Relaxation rate of a birth–death process with cooperative self-activation

A count n = 0, 1, 2, … rises by one at rate b(n) = 6 + 8n²/(n² + 36) (inflow + cooperative self-activation) and falls by one at rate d(n) = 0.05n(n − 1)(n − 2) + 4n²/(n² + 4) (three-body loss + sigmoidal predation). Bound the generator's gap Δ, with no cut-off on n.

Bounds are rounded outwards (lower ones down, upper ones up), and the constant B in Hardy's inequality is rounded up. Percentages come from the printed bounds.

For any observable f, the differences f(n+1) − f(n) decay under a tridiagonal matrix whose row n is −d(n), a(n) = b(n) + d(n+1), −b(n+1). Constants drop out, so its lowest level is Δ. A positive trial vector with successive ratios v(n) gives Chen's Barta-type bound Δ ≥ inf κ(n), κ = a(n) − d(n)/v(n−1) − b(n+1)v(n).
With v = 1, κ runs 0.584, 0.616, 7/26, 61/130, 1.23, 2.43, …. Its least value is at n = 2, so Δ ≥ 7/26.

From π(n+1)/π(n) = b(n)/d(n+1), the equilibrium π runs 0.0018, 0.0138, 0.0428, 0.0947, 0.1636, 0.2147, 0.2075, 0.1462, 0.0754, 0.0289, 0.0084, …, with median 5. Hardy's inequality gives Δ ≥ 1/(4B), where B is the largest product of a tail's probability and the resistance Σ1/(πb) between it and the median. From the unrounded π, the largest on each side are 0.0583 × 5.55 for n ≤ 2 and 0.261 × 0.984 for n ≥ 7. So Δ ≥ 1/(4 × 0.324) ≥ 0.771.

To force κ ≥ x, take p(n) = b(n+1)v(n) from the pivots p(n) = a(n) − x − b(n)d(n)/p(n−1). Long values of b, d and a are shown to five digits, but used unrounded:
n | b | d | a | p at x = 2.1, rounded down | at 2.12, up
0 | 6 | 0 | 6.8 | 4.7 | 4.68
1 | 230/37 | 0.8 | 304/37 | 5.05 | 5.04
2 | 6.8 | 2 | 1283/130 | 5.07 | 5.06
3 | 7.6 | 399/130 | 12 | 5.29 | 5.28
4 | 110/13 | 4.4 | 5621/377 | 5.77 | 5.74
5 | 566/61 | 187/29 | 5758/305 | 6.4 | 6.34
6 | 10 | 9.6 | 2565/106 | 7.09 | 6.94
7 | 902/85 | 1505/106 | 530/17 | 7.82 | 7.35
8 | 11.12 | 1748/85 | 40.132 | 8.78 | 6.9
9 | 150/13 | 2466/85 | 668/13 | 11.1 | 0.75
10 | 202/17 | 518/13 | 65.254 | 20.4 | −568
11 | 1910/157 | 53.372 | 82.057 | – | –
As p(10) ≥ b(11), continue with v = 1. Then κ(11 + j) − 2.1 is at least a ratio of polynomials with no negative coefficient, so Δ ≥ 2.1. The pivot −568 shows that a finite block has a level at or below 2.12, so Δ ≤ 2.12.

The same two tests, with x optimized:
pivots kept | tail v | Δ ≥ | Δ ≤ | width over the best upper bound | seconds
2 | 1 | 0.269 | 5.17 | 232% | 0.6
4 | 1 | 0.428 | 3.30 | 136% | 0.7
6 | 1 | 1.41 | 2.49 | 51% | 0.7
7 | 1 | 1.84 | 2.29 | 21% | 0.6
9 | 1 | 2.093 | 2.131 | 1.8% | 0.6
11 | 1 | 2.10822 | 2.10959 | 0.065% | 0.6
13 | 1 | 2.10862 | 2.10865 | 0.0014% | 0.6

So 2.10862 ≤ Δ ≤ 2.10865, a width of 0.0014% of the upper bound. Hardy reaches 37% of that bound, and v = 1 reaches 13%. The test function n has ⟨b⟩/Var n ≈ 9.41/3.30, about 1.35 times that bound (uncertified).